CH₃ torsion in difluoro(methoxy)methane: the A–E splitting

The CH₃ group of difluoro(methoxy)methane (SMILES COC(F)F), with the dihedral H–C–O–C near 50°, turns about its C–O bond. In cm⁻¹, on 2π-periodic functions,

H = −5.49 d²/dφ² + V, V = 567(1 − cos 3φ)/2 − 6(1 − cos 6φ)/2.

V was fitted to MP2/def2-TZVP energies along a relaxed scan, and F = 5.49 comes from the reduced moment of inertia; the rounded numbers define H.

H mixes the waves exp(imφ) only within a class of m modulo 3. Let E_A and E_E be the lowest levels for m ≡ 0 and m ≡ 1, and bound δ = E_E − E_A. All claims are about this model, not about experiment.

Bounds, including derived ones, are rounded outwards (lower ones down, upper ones up). Widths, ratios and the difference of two Ritz values come from the printed numbers.

With c = cos 3φ, V = 277.5 − 283.5c + 6c² ≥ 0. The positive function exp(bc) has local energy Hψ/ψ = V + 49.41(bc − b²(1 − c²)). At b = 1.53 that is 161.8361 − 207.9027c + 121.6639c², least at c = 0.854, so by Barta's inequality both levels are at least 73.01.

In plane waves the diagonal is 5.49m² + 280.5, and m is coupled to m ± 3 by −141.75 and to m ± 6 by 1.5. For E_E keep the 5 waves m = −5, −2, 1, 4, 7, whose diagonal entries are 417.75, 302.46, 285.99, 368.34, 549.51. The lowest eigenvector of this block is about (0.242, 0.581, 0.666, 0.383, 0.114), and gives E_E ≤ 81.77.

Since V ≥ 0 and E_E ≤ 81.8, on the omitted waves H − E_E is at least the diagonal matrix 5.49m² − 81.8, which is 269.56 at m = −8, 467.2 at m = 10, 582.49 at m = −11 and 846.01 at m = 13, and larger beyond. Eliminating them (a Schur complement) therefore takes at most Σₘ H_am H_mb/(5.49m² − 81.8) from the block, as a matrix in a and b. The corners lose 141.75²/269.56 + 1.5²/582.49 = 74.544 at m = −5 and 141.75²/467.2 + 1.5²/846.01 = 43.010 at m = 7; the off-diagonal entries beside them lose −0.789 and −0.455, and the diagonal loses 0.00835 at m = −2 and 0.00482 at m = 4. With 75.91 subtracted from its diagonal, the lowered block has the positive pivots 267.3, 152.2, 79.53, 44.68, 0.34. So E_E ≥ 75.91.

Keeping more waves of least |m| in each class gives:

waves | E_A | E_E | δ | width/final δ | time
1 | ≤ 280.5 | ≤ 286.0 | no bound | – | 1 ms
3 | [−15, 104] | [−397, 108] | [−501, 123] | 330000 | 9 ms
5 | [77.47, 80.95] | [75.91, 81.77] | [−5.1, 4.3] | 5000 | 20 ms
7 | [79.029, 79.112] | [79.00, 79.17] | [−0.12, 0.15] | 140 | 30 ms
9 | [79.05255, 79.05346] | [79.0541, 79.0565] | [0.0006, 0.0040] | 1.8 | 50 ms
11 | [79.0527264, 79.0527313] | [79.054613, 79.054630] | [0.001881, 0.001904] | 0.012 | 70 ms
13 | [79.052727141, 79.052727154] | [79.054616265, 79.054616316] | [0.001889111, 0.001889175] | 3.4×10⁻⁵ | 100 ms

With 1 wave the omitted floor, 49.41 at |m| = 3, is not above the rounded upper bound 280.5, so E_A has no Schur bound. Barta's bound misses E_A by 6.0, or 3200 times δ, and the Schur bound overtakes it with 5 waves. The two levels' brackets separate with 9 waves. The difference of two Ritz values is no bound: with 7 waves it is 0.058. For difluoro(methoxy)methane the splitting is 56.634 to 56.637 MHz, 0.000344 of the free rotor's value 5.49 cm⁻¹.

Changing one thing at a time:

change | waves | E_A | δ | lower end/0.001889111
CD₃ (F = 2.89) | 17 | [57.949, 57.950] | [1.009×10⁻⁵, 1.010×10⁻⁵] | 0.00534
CT₃ (F = 2.03) | 21 | [48.774, 48.775] | [2.589×10⁻⁷, 2.590×10⁻⁷] | 0.000137
cos 6φ term dropped | 13 | [80.470, 80.471] | [0.00179306, 0.00179321] | 0.949
coefficient 567 lowered to 480 | 13 | [72.256, 72.257] | [0.004897, 0.004898] | 2.59
coefficient 567 raised to 650 | 15 | [85.053, 85.054] | [0.0008060, 0.0008061] | 0.427

Without the term in cos 6φ H is Mathieu's operator with q = 567/49.41 ≈ 11.4754. The deep-well formula 296.46·√(2/π)·q^(3/4)·exp(−4√q) gives 0.001923, which is 1.07 times the certified 0.00179306.

Gaps and ratios use the printed bounds unless stated. Intermediate decimals and uncertified values are each rounded from full precision. The final splitting is the row with 13 waves.